Strictly correlated electrons in Sc⁻ 1s² (2s,2p)⁸ (3s,3p)⁸ 3d² (4s,4p)²

In the continuum and atomic units, Sc⁻ is given a spherical model density ρ by Slater's rules, with ζ rounded to two decimals. Each shell's radial distribution is ∝ r²ⁿ exp(−2ζr): 1s² has n = 1, ζ = 21 − 0.3 = 20.7; (2s,2p)⁸ has n = 2, ζ = (21 − 7·0.35 − 2·0.85)/2 → 8.43; (3s,3p)⁸ has n = 3, ζ = (21 − 7·0.35 − 8·0.85 − 2)/3 → 3.25; 3d² has n = 3, ζ = (21 − 0.35 − 18)/3 → 0.88; (4s,4p)² has n = 3.7, ζ = (21 − 0.35 − 10·0.85 − 10)/3.7 → 0.58. Pairs at distance d repel with w = 1/d. V is the least mean repulsion of any plan, a joint distribution of the 22 positions with density ρ.

Bounds on V and on integrals are rounded outwards (lower ones down, upper ones up), and percentages come from the printed numbers unless stated otherwise. The tangent's constant term is rounded down.

Per electron, the shells have
shell | ⟨1/r⟩ | ⟨r⟩ | ⟨r²⟩ | mean 1/d with itself and later shells
1s | 20.7 | 0.0725 | 0.00700 | 12.94, 4.143, 1.083, 0.2933, 0.1568
2sp | 4.21 | 0.297 | 0.106 | 3.062, 1.076, 0.2933, 0.1568
3sp | 1.08 | 1.08 | 1.33 | 0.8389, 0.2918, 0.1567
3d | 0.293 | 3.98 | 18.1 | 0.2272, 0.1497
4sp | 0.157 | 7.24 | 58.7 | 0.1248
The Hartree energy is U = ½∬ρρ/d ≈ 2·12.94 + 16·4.143 + 16·1.083 + 4·0.2933 + 4·0.1568 + 32·3.062 + 64·1.076 + 16·0.2933 + 16·0.1568 + 32·0.8389 + 16·0.2918 + 16·0.1567 + 2·0.2272 + 4·0.1497 + 2·0.1248 ≈ 320.7. The unrounded terms give 320.68001, which is used below.

A first bound uses only ∫r²ρ ≈ 2·0.00700 + 8·0.106 + 8·(224/169) + 2·18.1 + 2·58.7 ≈ 165. As Σ_{i<j} d² = 22Σ|r_i|² − |Σr_i|², the mean d² of the 231 pairs is at most (2/21)·165 ≈ 15.7, and since w is falling and convex in d², V is at least 231 times w at that d²: V ≥ 58.

For a closed-form bound, project each position stereographically to a unit vector X in four dimensions, with r = 0.3 on the equator. Then 1/d = cc′/|X − X′| for c² = 0.6/(0.09 + r²). By its tangent in |X − X′|² near 1.45², 1/|X − X′| is at least 0.7064 + 0.328 X·X′. The pair sums are squares of Σc and ΣcX less self-terms, and a mean square is at least the squared mean. With ∫ρc ≥ 26.86, ∫ρc² ≤ 47.10 and |∫ρcX| ≥ 1.50, this gives V ≥ ½[0.7064(26.86² − 47.10) + 0.328(1.50² − 47.10)] ≥ 230.

Upper bounds. The mean number N(r) within r is 1, 2, … at r = 0.0628, 0.111, 0.159, 0.201, 0.238, 0.276, 0.318, 0.367, 0.431, 0.526, 0.655, 0.785, 0.906, 1.03, 1.16, 1.31, 1.54, 2.07, 3.62, 5.13, 7.16. Cut ρ into 2200 thin shells of equal weight, deal them into 100 equally likely configurations, optimize each one's angles and rotate it at random. Placing electrons at N(r) = t, 1 + t, 2 + t, … for 0 < t < 1 gives V ≤ 256.05, the zigzag t, 2 − t, 2 + t, 4 − t, 4 + t, … gives 255.13, and annealing the deal gives 255.05 (18 s).

Lower bounds. Suppose w ≥ g = u(r) + u(r′) + Σ_{l≤L} K_l(r, r′) P_l(cos θ) at all radii and mutual angles θ, where each kernel K_l is positive semidefinite. Summed over all pairs and self-pairs, its term is a sum of squared multipole moments, which average at least those of ρ (zero for l > 0). So V ≥ 21∫ρu + ½∬ρρK₀ − ½Σ∫ρK_l(r, r). A semidefinite program finds g in 22 radial splines, and interval arithmetic checks it everywhere, lowering it slightly where needed. Gaps to the best plan are relative to U − V ≈ 65.6:
L | unknowns | V ≥ | gap | time | g at r = r′ = 0.66
0 | 253 | 204.58 | 77% | 8 s | 0.757
1 | 506 | 247.76 | 11% | 16 s | 1.065 + 0.436 cos θ
2 | 759 | 253.48 | 2.4% | 22 s | 1.151 + 0.556 cos θ + 0.162 P₂
3 | 1012 | 254.72 | 0.50% | 29 s | 1.198 + 0.641 cos θ + 0.255 P₂ + 0.064 P₃
4 | 1265 | 254.73 | 0.49% | 35 s | 1.201 + 0.648 cos θ + 0.264 P₂ + 0.069 P₃ + 0.003 P₄

So 254.73 ≤ V ≤ 255.05, and rounding outwards, −65.96 ≤ V − U ≤ −65.63. What follows is uncertified. In the best plan, multipole fluctuations account for 3% of the unrounded gap (l = 1), 7% (l = 2) and 8% (l = 3). The rest is any other l, w − g on the plan's pairs, and discretization. The point-charge-plus-continuum model of V − U, −1.451∫ρ^(4/3) + 0.005317∫|∇ρ|²/ρ^(4/3) ≈ −69.18 + 3.61 = −65.57, misses that bracket by at most 0.1% of U − V.

The bound's derivative approximates the Kantorovich potential v = δV/δρ; a trap −v would balance the repulsion. The last three columns are averages over the best plan, for an electron at r and for the count within r:
r | N(r) | ρ | v − v(11) | r² × outward force | distance to nearest neighbour | count's variance
0.027 | 0.21 | 1863 | 56.0 | 0.05 | 0.13 | 0.2
0.046 | 0.60 | 876 | 54.6 | 0.18 | 0.12 | 0.2
0.16 | 3.02 | 70 | 43.0 | 2.31 | 0.17 | 0.2
0.25 | 5.31 | 34 | 36.0 | 4.16 | 0.24 | 0.4
0.34 | 7.48 | 14 | 30.8 | 5.88 | 0.29 | 0.6
0.51 | 9.85 | 2.8 | 24.0 | 8.30 | 0.43 | 0.3
0.8 | 12.12 | 1.0 | 17.2 | 10.91 | 0.65 | 0.7
1.1 | 14.59 | 0.50 | 13.2 | 12.92 | 0.87 | 0.3
1.5 | 16.86 | 0.13 | 9.88 | 14.65 | 1.2 | 0.4
3.8 | 19.12 | 0.0038 | 3.30 | 18.19 | 3.1 | 0.5
8.4 | 21.40 | 0.00030 | 0.566 | 19.94 | 7.3 | 0.2
11 | 21.84 | 5.9×10⁻⁵ | 0 | 20.36 | 10 | 0.1

How closely the rounded series for g follow w at r = r′ = 0.66:
θ | w | L = 1 | L = 2 | L = 4
15° | 5.804 | 1.486 | 1.834 | 2.122
30° | 2.927 | 1.443 | 1.734 | 1.950
45° | 1.980 | 1.373 | 1.585 | 1.712
60° | 1.515 | 1.283 | 1.409 | 1.461
75° | 1.244 | 1.178 | 1.230 | 1.240
90° | 1.071 | 1.065 | 1.070 | 1.070
105° | 0.955 | 0.952 | 0.942 | 0.952
120° | 0.875 | 0.847 | 0.853 | 0.873
150° | 0.784 | 0.687 | 0.771 | 0.782
180° | 0.758 | 0.629 | 0.757 | 0.751

Each program's dual is a relaxed pair distribution. In any plan 22 + 2⟨Σ_{i<j} P_l(cos θ)⟩ is a mean square, but these distributions need to keep it nonnegative only for l ≤ L:
l | L = 1 | L = 2 | L = 4 | plan
1 | 0.4 | 0.2 | 0.2 | 0.2
2 | −186 | 1.2 | 2.3 | 2.3
3 | 49 | −146 | 9 | 8
4 | 166 | 155 | 24 | 19
5 | −9 | −9 | 41 | 27
6 | −77 | 116 | 39 | 27